N-representability conditions along a potential curve: starting from 5 electrons in 5 orbitals of the radical [CH]=C=C

We compare three geometries.
A. The radical C₃H₃ (SMILES [CH]=C=C, with its heavy atoms numbered from the left). Bond lengths in Å: C1–C2 1.22; C1–H4 1.05.
B. The radical C₃H₃, with its C1–H4 bond stretched from 1.05 to 1.50 Å. Bond lengths in Å: C1–C2 1.22.
C. The radical C₃H₃, with its C1–H4 bond stretched from 1.05 to 2.75 Å. Bond lengths in Å: C1–C2 1.22.

We keep 5 electrons in 5 localized ROHF/cc-pVDZ orbitals of the doublet, and freeze the other 16. Filled in the mean field: 1 = σ(C1–H4), 2 = π(C1–C2). Half filled: 3 = p(C1) − p(C3). Empty: 4 = π*(C1–C2), 5 = σ*(C1–H4).

H = Σ h_pq E_pq + ½ Σ (pq|rs)(E_pq E_rs − δ_qr E_ps), where E_pq = a_p†a_q + b_p†b_q, and a and b annihilate up and down electrons. Our bounds are for this finite model, defined by these rounded integrals, with h_pq = h_qp, (pq|rs) = (qp|rs) = (rs|pq) and all others zero. Repulsion integrals under 12 were replaced by their mean field. All energies are in millihartree. H leaves out the nuclear repulsion and the frozen electrons' energy, which change with the geometry, so only the gaps can be compared between geometries. Each integral is given at A/B/C.
h11 = −2352/−2003/−1577, h22 = −1826/−1771/−1696, h33 = −1365/−1331/−1282, h44 = −1439/−1374/−1287, h55 = −1370/−1502/−1391, h15 = −196/−236/−317, h23 = −154/−141/−115, h24 = −86/−61/−34, h34 = −226/−200/−170
(11|11) = 712/583/427, (11|22) = 340/312/275, (11|33) = 226/210/187, (11|44) = 375/343/301, (11|55) = 665/565/421, (22|22) = 442/443/446, (22|33) = 319/319/320, (22|44) = 453/454/456, (22|55) = 330/297/242, (33|33) = 440/441/443, (33|44) = 338/337/336, (33|55) = 218/200/168, (44|44) = 489/489/490, (44|55) = 362/326/264, (55|55) = 681/605/480
(12|12) = 15/13/13, (14|14) = 29/26/25, (15|15) = 155/161/183, (23|23) = 69/69/69, (24|24) = 109/109/109, (34|34) = 67/66/66, (45|45) = 19/18/15
(11|15) = 21/32/55, (11|23) = 95/83/69, (11|24) = 88/75/61, (11|34) = 100/86/71, (22|15) = 70/80/102, (22|23) = 40/41/42, (22|24) = −41/−41/−41, (22|34) = 37/37/36, (33|15) = 36/43/57, (33|23) = −65/−65/−65, (33|34) = −67/−67/−66, (44|15) = 82/95/120, (44|23) = 37/39/41, (44|24) = −42/−40/−38, (44|34) = 37/38/39, (55|15) = −13/−20/−37, (55|23) = 92/78/57, (55|24) = 84/71/48, (55|34) = 95/81/58
(12|13) = 12/0/0, (12|14) = 20/17/16, (12|45) = 14/14/13, (13|14) = 16/14/13, (14|25) = 14/13/0, (14|45) = 21/20/19, (15|23) = 26/30/36, (15|24) = 25/29/34, (15|34) = 27/31/38, (23|24) = 32/31/31, (23|34) = 62/61/61, (24|34) = 28/29/30, (25|45) = 13/12/0

We want one set of conditions that bounds the energy E of the lowest doublet well at all three geometries. Which are needed where? The variational 2-RDM (two-electron reduced density matrix) lower bound, or bootstrap, is a semidefinite program. Its unknowns are the one- and two-body moments (expectation values), and it minimizes ⟨H⟩ under conditions that the true state meets. The moments that it finds, the minimizer, need not be those of any state. They can be taken real, and averaged over spin rotations and the changes of orbitals' signs that leave H unchanged. For an open shell, averaging over rotations makes the program smaller but the bound weaker. We start with the sum rules ⟨N⟩ = 5, ⟨E_pq N⟩ = 5⟨E_pq⟩ and ⟨S²⟩ = ¾, and with ⟨O†O⟩ ≥ 0 for every O that removes two electrons (the P condition), adds two (Q) or moves one (G). At each step we try further conditions, going on to larger ones, up to a limit, if none gains much. We shortlist them by their results, and from that list keep the cheapest that lowers the largest gap at least three quarters as much as the best.

For orbital 1, say, α1 = a1†a1, β1 = b1†b1, α1′ = 1 − α1, n1 = E11, m1 = 2 − n1, q1 = n1 − 1, S1 is its spin, and z1, s1 and d1 project on zero, single and double occupation. Numbers are computed in floating point unless they are called proved. Proved bounds are rounded outwards. Unproved energies and gains can be off by 1 in their last digit, as we round them so that they add up. Working uses the printed numbers, an expectation value given without working uses the unrounded moments, and a 0 may be a small number rounded.

The upper bounds come from trial states. Their main configurations are given as the number of electrons in each orbital, with their weights rounded down.
At A, the lowest doublet eigenvector is at −6260.577, with 22100 93.8%, 21110 3.0%, 20120 1.4%, 02102 0.60%, 21200 0.45%, 22010 0.17%.
At B, the lowest doublet eigenvector is at −5701.186, with 22100 91.9%, 21110 2.8%, 02102 2.3%, 20120 1.3%, 21200 0.47%, 11111 0.21%.
At C, the lowest doublet eigenvector is at −5082.953, with 22001 43.0%, 21101 30.6%, 12002 12.0%, 11102 10.6%, 20111 1.6%, 10112 0.79%.

Step 1. P, Q and G leave gaps of 4.715, 7.570 and 13.813.

We look at A. We show a few of the moments, rounded, in units of 10⁻⁴. We mostly pick ones that differ a lot from the trial state's, or that a test below depends on.
moment | meaning | trial state | minimizer
d4 | π*(C1–C2) doubly occupied | 153 | 237
d5 | σ*(C1–H4) doubly occupied | 64 | 83
m1m2 | holes in σ(C1–H4) times holes in π(C1–C2) | 22 | 155
S1·S3 | spin correlation of σ(C1–H4) and orbital 3 | 1 | 36
S3·S5 | spin correlation of orbital 3 and σ*(C1–H4) | 0 | 34
E42² | a pair from π(C1–C2) to π*(C1–C2) | −2331 | −2663
E51² | a pair from σ(C1–H4) to σ*(C1–H4) | −1591 | −1723
Against the trial state, the minimizer changes the terms of H that move no electrons by +6.15. Among the others, it saves most on moving a pair from π(C1–C2) to π*(C1–C2) (−3.61), then a pair from σ(C1–H4) to σ*(C1–H4) (−2.05), then two electrons from σ(C1–H4) and π(C1–C2) to π*(C1–C2) and σ*(C1–H4) (−1.71).

To find the numbered tests, we scan thousands of simple inequalities at the minimizer, and pick a few that it breaks, favouring short ones with a large estimated gain.

(1) The spin of orbital 3 can couple to σ*(C1–H4) only while that holds one electron, and S3·S5 is −¾ in a singlet and ¼ in a triplet. So S3·S5 ≤ ¼ s5.
⟨¼ s5 − S3·S5⟩ = ¼(12) − 34 = −31, which is impossible. The trial state gives 4.3.

We look at B.
moment | meaning | trial state | minimizer
m2n4 | holes in π(C1–C2) times electrons in π*(C1–C2) | 923 | 1222
S1·S3 | spin correlation of σ(C1–H4) and orbital 3 | 3 | 97
S2·S4 | spin correlation of π(C1–C2) and π*(C1–C2) | 72 | 21
S3·S5 | spin correlation of orbital 3 and σ*(C1–H4) | −4 | 123
E42² | a pair from π(C1–C2) to π*(C1–C2) | −2311 | −2718
Against the trial state, the minimizer changes the terms of H that move no electrons by +10.68. Among the others, it saves most on moving a pair from π(C1–C2) to π*(C1–C2) (−4.44), then a pair from σ(C1–H4) to σ*(C1–H4) (−2.87), then an electron from π(C1–C2) to π*(C1–C2) (−2.61).

(2) X = α3 + α4 − α2′ takes integer values, so X(X − 1) ≥ 0.
⟨½X(X − 1)⟩ = ⟨α2′ − α2′α3 − α2′α4 + α3α4⟩ = 375 − 265 − 299 + 102 = −87, which is impossible. The trial state gives 6.2.

We look at C. The unit is now 10⁻³.
moment | meaning | trial state | minimizer
q5 | excess electrons in σ*(C1–H4) | 236 | −76
m1q5 | holes in σ(C1–H4) times excess electrons in σ*(C1–H4) | 236 | 310
S3·S5 | spin correlation of orbital 3 and σ*(C1–H4) | −6 | 66
E42² | a pair from π(C1–C2) to π*(C1–C2) | −78 | −223
E51² | a pair from σ(C1–H4) to σ*(C1–H4) | 0 | −300
Against the trial state, the minimizer changes the terms of H that move no electrons by −48.43. Among the others, it saves most on moving a pair from σ(C1–H4) to σ*(C1–H4) (−54.99).

Erdahl's T1 condition is ⟨O†O + OO†⟩ ≥ 0 for any sum O of products of three annihilators. The three-body terms cancel.
(3) This tests the amplitude for moving an electron from σ(C1–H4) to σ*(C1–H4) with the T1 operators u = a1a5b5 and v = a1b1a5, writing (u,v) for ⟨u†v + vu†⟩.
(u,u) = ⟨α1α5β5 + α1′α5′β5′⟩ = ⟨α1′ − α1′α5 − α1′β5 + α5β5⟩ = 157 − 157 − 155 + 158 = 3
(v,v) = ⟨α1β1α5 + α1′β1′α5′⟩ = ⟨α5 + α1′β1′ − α1′α5 − β1′α5⟩ = 462 + 109 − 157 − 155 = 259
(u,v) = ⟨b5†b1α1′ − b5†b1α5⟩ = 4 − 116 = −112
For O = 2u + v, (O,O) = 4(3) + 259 + 4(−112) = −177, which is impossible. The trial state gives 7.9.

(4) X = m1 − q5, or 3 less the electrons in σ(C1–H4) and σ*(C1–H4), takes integer values, so X² ≥ X.
⟨X⟩ = ⟨m1 − q5⟩ = 314 − (−76) = 390
⟨X²⟩ = ⟨1 + m1 + 2 z1 − s5 − 2 m1q5⟩ = 1000 + 314 + 2(109) − 607 − 2(310) = 305
⟨½X(X − 1)⟩ = ½(305) − ½(390) = −42.5, which is impossible. The trial state gives 4.2.

T2 is like T1, but for products of a creator followed by two annihilators. T2′ extends T2 by letting each of its two squares add its own single annihilators, on any of the same orbitals, to O. Braces limit O to some orbitals. Three sets in braces give the orbitals for each of O's three factors. Doublet or quartet limits O to that spin. We can ask that a few orbitals have a positive reduced density matrix, with only the electron numbers and spins that the other orbitals can complete. Its higher moments are new unknowns, shared with any other condition on those orbitals.
A condition's cost is its number of Lagrange multipliers: one for an equation or inequality, and r(r + 1)/2 for each spin block with r rows, which makes 1000 for P, Q and G. Its gain is the rise in the bound when we add it and solve again.
To search for good orbitals for a type of condition, we estimate the gains of many choices at one geometry, solve with up to three of the most promising, and list the best at that geometry. Other candidates may just take the orbitals of a numbered test. In all we solve with 19 conditions, and list 11.
condition | cost | gain at A | gain at B | gain at C | largest gap
(1) alone | 1 | 0.110 | 0.320 | 0.000 | 13.813
(4) alone | 1 | 0.000 | 0.000 | 2.509 | 11.304
(2) for every choice of orbitals | 10 | 0.291 | 1.019 | 3.539 | 10.274
T1 on {1}{5}{1,3,5} | 11 | 0.283 | 0.840 | 4.759 | 9.054
density matrix of {1,5} | 15 | 0.008 | 0.062 | 4.953 | 8.860
(1) for every choice of orbitals | 20 | 0.304 | 0.781 | 0.000 | 13.813
T2 on {3,4} | 39 | 0.000 | 0.316 | 0.645 | 13.168
T2 on {2,4}†{1,5}{1,5} | 39 | 0.934 | 1.448 | 1.533 | 12.280
quartet T2 on {2,3,4} | 45 | 0.405 | 1.200 | 2.842 | 10.971
density matrix of {2,3,4} | 103 | 1.244 | 1.832 | 10.086 | 5.738
T2′ on {2,4}†{3}{2,4} | 115 | 0.413 | 0.988 | 1.641 | 12.172
We keep the density matrix of {2,3,4}, and the gaps become 3.471, 5.738 and 3.727.

Step 2. The largest gap is at B. The unit is now 10⁻⁴.
moment | meaning | trial state | minimizer
z1 | σ(C1–H4) empty | 251 | 297
S1·S3 | spin correlation of σ(C1–H4) and orbital 3 | 3 | −68
S3·S5 | spin correlation of orbital 3 and σ*(C1–H4) | −4 | 99
E21E54 | electrons from σ(C1–H4) to π(C1–C2) and from π*(C1–C2) to σ*(C1–H4) | −290 | −504
E41E52 | electrons from σ(C1–H4) to π*(C1–C2) and from π(C1–C2) to σ*(C1–H4) | −449 | −1069

(5) This tests the amplitude for moving two electrons from σ(C1–H4) and π*(C1–C2) to π(C1–C2) and σ*(C1–H4) with the T2 operators u = b1†a1a5 and v = b2†a1a4.
(u,u) = ⟨α1β1′α5 + α1′β1α5′⟩ = ⟨α1′ − α1′β1′ − α1′α5 + β1′α5⟩ = 305 − 297 − 303 + 292 = −3, which is already impossible
(v,v) = ⟨α1β2′α4 + α1′β2α4′⟩ = ⟨α1′ − α1′β2′ − α1′α4 + β2′α4⟩ = 305 − 95 − 82 + 296 = 424
(u,v) = ⟨−a5†b2†b1a4⟩ = 134
For O = 5u − v, (O,O) = 25(−3) + 424 − 10(134) = −991, which is impossible. The trial state gives 81.

(6) The spin of σ(C1–H4) can't pair fully with π(C1–C2), orbital 3 and σ*(C1–H4) at once. They have spin j ≤ 3/2, and its product with a spin ½ is at least −(j + 1)/2. So S1·(S2 + S3 + S5) ≥ −(5/4) s1.
⟨(5/4) s1 + S1·S2 + S1·S3 + S1·S5⟩ = (5/4)(16) + (−20) + (−68) + (−17) = −85, which is impossible. The trial state gives 25.3. Mixing in 85/110.3 ≈ 77% of the trial state would repair it, so alone it can close at most that much of the gap.

We solve with 18 conditions, and list 9.
condition | cost | gain at A | gain at B | gain at C | largest gap
(6) alone | 1 | 0.024 | 0.064 | 0.000 | 5.674
(5) with any coefficients | 3 | 0.679 | 1.026 | 0.000 | 4.712
density matrix of {1,5} | 15 | 0.014 | 0.084 | 0.185 | 5.654
T2′ on {1}†{1}{5} | 22 | 0.011 | 0.049 | 0.000 | 5.689
T2 on {1,2}†{1}{4,5} | 46 | 0.707 | 1.087 | 0.000 | 4.651
T2 on {2,3,4}†{1,5}{1,5} | 84 | 1.585 | 2.328 | 0.243 | 3.484
T2′ on {2,4}†{5}{1,5} | 108 | 0.662 | 1.089 | 0.000 | 4.649
T1 on {1,2}{4,5}{1,4,5} | 115 | 0.927 | 1.799 | 0.228 | 3.939
T1 on {5}{1,2,3}{1,4,5} | 120 | 1.123 | 1.850 | 0.655 | 3.888
We keep T2 on {2,3,4}†{1,5}{1,5}, and the gaps become 1.886, 3.410 and 3.484.

Step 3. The largest gap is at C.
moment | meaning | trial state | minimizer
d4 | π*(C1–C2) doubly occupied | 46 | 93
q5 | excess electrons in σ*(C1–H4) | 2356 | 1470
s3 | orbital 3 singly occupied | 4399 | 4924
z1 | σ(C1–H4) empty | 30 | 347
E51² | a pair from σ(C1–H4) to σ*(C1–H4) | 0 | −940

(7) This tests the amplitude for moving an electron from orbital 3 to π*(C1–C2) with the T2 operators u = b4†a3a4, v = b4†a2a4 and w = b5†a4a5.
(u,u) = ⟨α3α4β4′ + α3′α4′β4⟩ = ⟨β4 + α3α4 − α3β4 − α4β4⟩ = 248 + 39 − 161 − 93 = 33
(v,v) = ⟨α2α4β4′ + α2′α4′β4⟩ = ⟨α4 − α2′α4 + α2′β4 − α4β4⟩ = 248 − 216 + 198 − 93 = 137
(w,w) = ⟨α4α5β5′ + α4′α5′β5⟩ = ⟨β5 + α4α5 − α4β5 − α5β5⟩ = 5735 + 140 − 155 − 2205 = 3515
(u,v) = ⟨a3†a2α4 − a3†a2β4⟩ = −4 − (−50) = 46
(u,w) = ⟨a5†b4†b5a3⟩ = −232
(v,w) = ⟨a5†b4†b5a2⟩ = 217
For O = 11u − 5v + w, (O,O) = 121(33) + 25(137) + 3515 − 110(46) + 22(−232) − 10(217) = −1401, which is impossible. The trial state gives 3751.

(8) This tests the amplitude for moving an electron from σ(C1–H4) to σ*(C1–H4) with the T1 operators u = a1a3b3 and v = a3b3a5.
(u,u) = ⟨α1α3β3 + α1′α3′β3′⟩ = ⟨α1′ − α1′α3 − α1′β3 + α3β3⟩ = 1295 − 453 − 475 + 27 = 394
(v,v) = ⟨α3β3α5 + α3′β3′α5′⟩ = ⟨1 − α3 − β3 − α5 + α3β3 + α3α5 + β3α5⟩ = 10000 − 2489 − 2489 − 5735 + 27 + 1441 + 1401 = 2156
(u,v) = ⟨−a5†a1 + a5†a1α3 + a5†a1β3⟩ = −1810 + 469 + 366 = −975
For O = 2u + v, (O,O) = 4(394) + 2156 + 4(−975) = −168, which is impossible. The trial state gives 60. So alone it can close at most 168/228 ≈ 74% of the gap.

We solve with 32 conditions, and list 12. From a long list like this one we also drop some at random, but never the best of all at that geometry.
condition | cost | gain at A | gain at B | gain at C | largest gap
(8) alone | 1 | 0.000 | 0.000 | 0.036 | 3.448
(7) with any coefficients | 6 | 0.000 | 0.000 | 0.038 | 3.446
T1 on {1,3,5} | 37 | 0.013 | 0.185 | 0.066 | 3.418
quartet T2 on {1,4,5} | 45 | 0.202 | 0.036 | 0.029 | 3.455
T1 on {5}{1,5}{2,3,4,5} | 61 | 0.329 | 0.492 | 0.329 | 3.155
T2′ on {1,5} | 81 | 0.027 | 0.014 | 0.130 | 3.396
density matrix of {1,2,5} | 103 | 0.416 | 0.478 | 0.468 | 3.016
T1 on {5}{1,2}{1,2,3,4,5} | 120 | 0.267 | 0.345 | 0.419 | 3.065
(7) for every choice of orbitals | 120 | 0.054 | 0.049 | 0.037 | 3.447
T1 on {1,2,4,5} | 220 | 0.572 | 0.636 | 0.319 | 3.165
T1 on {1,2}{1,5}{2,3,4,5} | 281 | 0.563 | 0.819 | 0.765 | 2.719
all of T1 | 875 | 1.471 | 2.341 | 1.812 | 1.672
We keep all of T1, and the gaps become 0.415, 1.069 and 1.672.

Step 4. The largest gap is at C.
moment | meaning | trial state | minimizer
q5 | excess electrons in σ*(C1–H4) | 2356 | 1947
S2·S5 | spin correlation of π(C1–C2) and σ*(C1–H4) | 45 | 139
S3·S5 | spin correlation of orbital 3 and σ*(C1–H4) | −59 | −150
E42² | a pair from π(C1–C2) to π*(C1–C2) | −785 | −964
E51² | a pair from σ(C1–H4) to σ*(C1–H4) | 0 | −362

We solve with 10 conditions, and list 6.
condition | cost | gain at A | gain at B | gain at C | largest gap
quartet T2 on {1,3,5} | 45 | 0.000 | 0.000 | 0.009 | 1.663
T2 on {1,2,3,4,5}†{5}{1,2,3} | 585 | 0.000 | 0.000 | 0.008 | 1.664
T2′ on {1,2,3,5}†{1,5}{3,5} | 744 | 0.000 | 0.000 | 0.011 | 1.661
density matrix of {1,2,4,5} | 750 | 0.171 | 0.299 | 0.695 | 0.977
T2 on {1,2,3,4,5}†{1}{2,3,4,5} | 1030 | 0.001 | 0.000 | 0.020 | 1.652
quartet T2 | 1275 | 0.015 | 0.038 | 0.076 | 1.596
We keep the density matrix of {1,2,4,5}, and the gaps become 0.244, 0.770 and 0.977.

The non-parallelity error, the largest gap less the smallest, has gone from 9.098 to 0.733. For comparison, P, Q and G would leave 0.443, 1.109 and 2.656 with all of T1 at a cost of 875, or 0.048, 0.159 and 0.861 with all of T2′ at a cost of 10455.

For the member of the multiplet with Sz = S, which S₊ annihilates, instead of the average over rotations, P, Q and G alone would cost 2795 and leave an energy gap of 2.286 at A, 3.827 at B and 5.872 at C.

For the conditions that we kept, the Lagrange multipliers write H as a constant plus terms with nonnegative expectation values (a sum-of-squares certificate, too long to print). Rounding them and the trial states, checking in exact arithmetic and rounding the result outwards proves −6260.821 ≤ E(A) ≤ −6260.576, −5701.956 ≤ E(B) ≤ −5701.185 and −5083.931 ≤ E(C) ≤ −5082.953.
Evaluating the certificate in the trial state shows where the remaining gap at C is, rounded so as to add up: 0.016 in P, 0.033 in Q, 0.359 in G, 0.079 in the density matrix of {2,3,4}, 0.370 in all of T1 and 0.120 in the density matrix of {1,2,4,5}. The other condition has under 0.001.